Moment hierarchy for the spin-1 Heisenberg model on a bond-depleted dice lattice, J = (1, 0.4, 0.4, 1)

Spins 1 sit on an infinite dice lattice with 1/9 of its bonds removed. Its 2D cell has nine sites (A1, A2, B, C1 to C4, D1, D2), and C3(0,1) is C3 shifted by (0,1) cells. Each cell's 16 bonds form four symmetry classes:
class 1, J₁ = 1: A1–C1, A1–C2, A2–C3(0,1), A2–C4 (making three-site paths)
class 2, J₂ = 0.4: A1–C3, A1–C4(−1,0), A2–C1(0,1), A2–C2(1,0) (making three-site paths)
class 3, J₃ = 0.4: B–C1, B–C2(1,−1), B–C3(1,0), B–C4 (making four-arm stars)
class 4, J₄ = 1: A1–D1, A1–D2, A2–D1, A2–D2 (making squares)
H = Σ J Sᵢ·Sⱼ counts each bond once, with ħ = 1. Bound the ground-state energy per site, e.

Bounds and proved ranges are rounded outwards (lower ends down, upper ends up). Gaps and percentages come from the printed numbers.

Let c₁, c₂, c₃, c₄ be the means of ⟨S·S⟩ over each class. Then e = (4/9)c₁ + (8/45)c₂ + (8/45)c₃ + (4/9)c₄. Squares give a first bound. Their four-spin terms cancel by S×S = iS, and an unbonded pair is given its extreme S·S.
Let S be A1's spin, and L₁ the sum over C1, C2, L₂ the sum over C3, C4(−1,0) and L₄ the sum over D1, D2. For U = −5.67 S − L₁ − 0.38 L₂ − L₄ + iS×(L₁ + 0.38 L₂ + L₄) and V = 5.67 + S·(L₁ + 0.38 L₂ + L₄),
  0 ≤ U†·U + V² = 96.4467 + 31.02 S·L₁ + 12.4944 S·L₂ + 31.02 S·L₄ + 3L₁² + 2.28 L₁·L₂ + 6L₁·L₄ + 0.4332 L₂² + 2.28 L₂·L₄ + 3L₄².
On average S·L₁ = 2c₁, S·L₂ = 2c₂, S·L₄ = 2c₄, L₁² ≤ 6, L₁·L₂ ≤ 4, L₁·L₄ ≤ 4, L₂² ≤ 6, L₂·L₄ ≤ 4 and L₄² ≤ 6, so 62.04 c₁ + 24.9888 c₂ + 62.04 c₄ ≥ −177.2859.
Let S be B's spin, and L₃ the sum over C1, C2(1,−1), C3(1,0), C4. For U = −5S − L₃ + iS×L₃ and V = 5 + S·L₃,
  0 ≤ U†·U + V² = 75 + 27S·L₃ + 3L₃².
On average S·L₃ = 4c₃ and L₃² ≤ 20, so 108c₃ ≥ −135.
Multiplying by 0.007164 and 0.001646 and adding gives e ≥ −1.49229 + R, with the remainder R = −0.00002 c₁ − 0.00125 c₂ + 0.00001 c₃ − 0.00002 c₄ (rounded away from zero). Since c₁ ≤ 1, c₂ ≤ 1, c₃ ≥ −2 and c₄ ≤ 1, R ≥ −0.00131. So e ≥ −1.4936.

Any state bounds e from above. These repeat a unit along the given cell vectors, perhaps with commuting or disjoint gates on top, so that interval arithmetic can evaluate them on the infinite lattice.
optimized unit | repeated by | e ≤
nine unentangled spins | (1,0) (0,1) | −1.2444
nine spins with 16 commuting gates exp(−iθSᶻSᶻ), one a bond, in local axes | (1,0) (0,1) | −1.4208
one 10-site and one 8-site cluster | (1,0) (1,−2) | −1.4199
one 9-site cluster joined by three 3-site gates | (1,0) (0,1) | −1.4392

The matrix ⟨P†Q⟩ over any list of operators is positive semidefinite in every state. A ground state averaged over symmetries keeps its energy, so entries can be equated under translations and 4 point operations, and many vanish or coincide by spin symmetries and time reversal. Optimizing over the remaining entries, or moments, is a semidefinite program, whose dual certificate is verified in interval arithmetic. Lists are centred on A1, B, C1 and D1, with 1 included, and reach is the sum of an operator's sites' distances from the centre, in bonds. For example, with A1, C1, C3 as sites 0 to 2, the matrix's real part, summed over components, includes
P \ Q | S₀ | S₁ | S₂ | iS₀×S₁ | iS₀×S₂
S₀ | 2 | c₁ | c₂ | −c₁ | −c₂
S₁ | c₁ | 2 | ⟨S₁·S₂⟩ | c₁ | 0
S₂ | c₂ | ⟨S₁·S₂⟩ | 2 | 0 | c₂
iS₀×S₁ | −c₁ | c₁ | 0 | 4 − c₁ − ⟨(S₀·S₁)²⟩ | 2⟨S₁·S₂⟩ − Re⟨(S₀·S₁)(S₀·S₂)⟩
iS₀×S₂ | −c₂ | 0 | c₂ | 2⟨S₁·S₂⟩ − Re⟨(S₀·S₁)(S₀·S₂)⟩ | 4 − c₂ − ⟨(S₀·S₂)²⟩

rung | operators added (how many at each centre) | moments | e ≥ | relative gap to −1.4392 | uncertified c₁, c₂, c₃, c₄ | seconds
1 | Sᵢ to reach 1 (7+5+4+3) | 19 | −2.4889 | 73% | −2.00, −2.00, −2.00, −2.00 | <0.1
2 | Sᵢ to reach 2 (13+11+15+12) | 61 | −2.4889 | 73% | −2.00, −2.00, −2.00, −2.00 | <0.1
3 | Sᵢ·Sⱼ on bonds to reach 3 (16+12+16+12) | 165 | −2.4889 | 73% | −2.00, −2.00, −2.00, −2.00 | <0.1
4 | Sᵢ×Sⱼ on bonds to reach 3 (16+12+16+12) | 328 | −1.5511 | 7.8% | −1.28, −1.04, −1.28, −1.28 | 0.1
5 | rank-2 SᵢSⱼ on bonds to reach 3 (16+12+16+12) | 328 | −1.5498 | 7.7% | −1.28, −1.04, −1.28, −1.28 | 0.1
6 | products of spins two steps apart to reach 2 (63+36+42+30) | 1165 | −1.4651 | 1.8% | −1.21, −0.96, −1.21, −1.22 | 1
7 | three-spin products to reach 2 (60+24+12+4) | 1340 | −1.4636 | 1.7% | −1.21, −0.96, −1.21, −1.22 | 1
8 | Sᵢ to reach 4 (41+43+47+40); Sᵢ·Sⱼ on bonds to reach 5 (36+40+32+28); three-spin products to reach 3 (100+56+64+44) | 4314 | −1.4574 | 1.3% | −1.21, −0.95, −1.19, −1.21 | 23
Rank 2 is the symmetric traceless part of the tensor product, and pairs two steps apart get all three products. Three-spin products live on connected triples, as Sᵢ(Sⱼ·Sₖ) and Sᵢ·(Sⱼ×Sₖ). The levels of a four-arm star require 2c₁ + 2c₄ ≥ −5, but rungs 1, 2, 3, 4 and 5 have −8.00, −8.00, −8.00, −5.12 and −5.12. Rung 6 has −4.86.

Starting from rung 7's −1.4636, each group of operators is either dropped or extended by one shell, and the extensions' gains were used to choose rung 8:
operators | e ≥ if dropped | next reach (how many) | moments | e ≥ if extended
Sᵢ | −1.5062 | 3 (29+31+24+20) | 1598 | −1.4614
Sᵢ·Sⱼ on bonds | −1.4684 | 5 (36+40+32+28) | 1750 | −1.4633
Sᵢ×Sⱼ on bonds | −1.5678 | 5 (36+40+32+28) | 2160 | −1.4614
rank-2 SᵢSⱼ on bonds | −1.4636 | 5 (36+40+32+28) | 2570 | −1.4636
products of spins two steps apart | −1.4781 | not run | – | –
three-spin products | −1.4651 | 3 (100+56+64+44) | 2341 | −1.4592
Dropping Sᵢ×Sⱼ on bonds costs most, 0.1042 or 427% of that rung's gap. Of the extensions that were run, that of three-spin products gains most, 0.0044 or 18% of that rung's gap.

Rung 8 raises the −1.4936 worked out above to −1.4574, with a separate certificate that isn't printed. So −1.4574 ≤ e ≤ −1.4392, which is 0.1948 to 0.2130 below the unentangled state's −1.2444. Quantum Monte Carlo on 900 sites at temperature 1/20 gives an uncertified −1.4488 ± 0.0004, 47% of the way from the lower bound to the upper. Minimizing and maximizing a mean under rung 7 and e ≤ −1.4392 bounds it too.
symmetry-averaged mean | rung 8, uncertified | best trial state | proved range
c₁ | −1.206 | −1.206 | −1.344 to −1.034
c₂ | −0.953 | −0.864 | −1.155 to −0.702
c₃ | −1.195 | −1.175 | not run
c₄ | −1.213 | −1.217 | −1.332 to −1.056
S·S on A1–A2 (2 steps) | 0.880 | not run | 0.562 to 0.997
S·S on A1–B (2 steps) | 0.852 | not run | 0.558 to 0.989
S·S on A1–C4 (3 steps) | −0.859 | not run | −1.105 to −0.544
S·S on A1–D1(−1,0) (3 steps) | −0.824 | not run | not run
S·S on A1–A1(1,0) (4 steps) | 0.752 | not run | not run

At other values of J₄, rung 7 and a state with commuting gates, its repeating unit and angles chosen afresh for each row, give these bounds, beside the rung's uncertified means:
J₄ | e ≥ | e ≤ | relative gap | c₁ | c₂ | c₃ | c₄ | S·S on A1–A2
0.25 | −1.0909 | −1.0524 | 3.7% | −1.35 | −0.99 | −1.19 | −0.95 | 0.75
0.5 | −1.2051 | −1.1693 | 3.1% | −1.30 | −0.98 | −1.19 | −1.09 | 0.80
0.75 | −1.3309 | −1.2929 | 2.9% | −1.25 | −0.97 | −1.20 | −1.17 | 0.85
1.25 | −1.6010 | −1.5517 | 3.2% | −1.17 | −0.94 | −1.21 | −1.25 | 0.91
1.5 | −1.7419 | −1.6846 | 3.4% | −1.14 | −0.92 | −1.22 | −1.28 | 0.93
2 | −2.0315 | −1.9546 | 3.9% | −1.08 | −0.89 | −1.22 | −1.32 | 0.95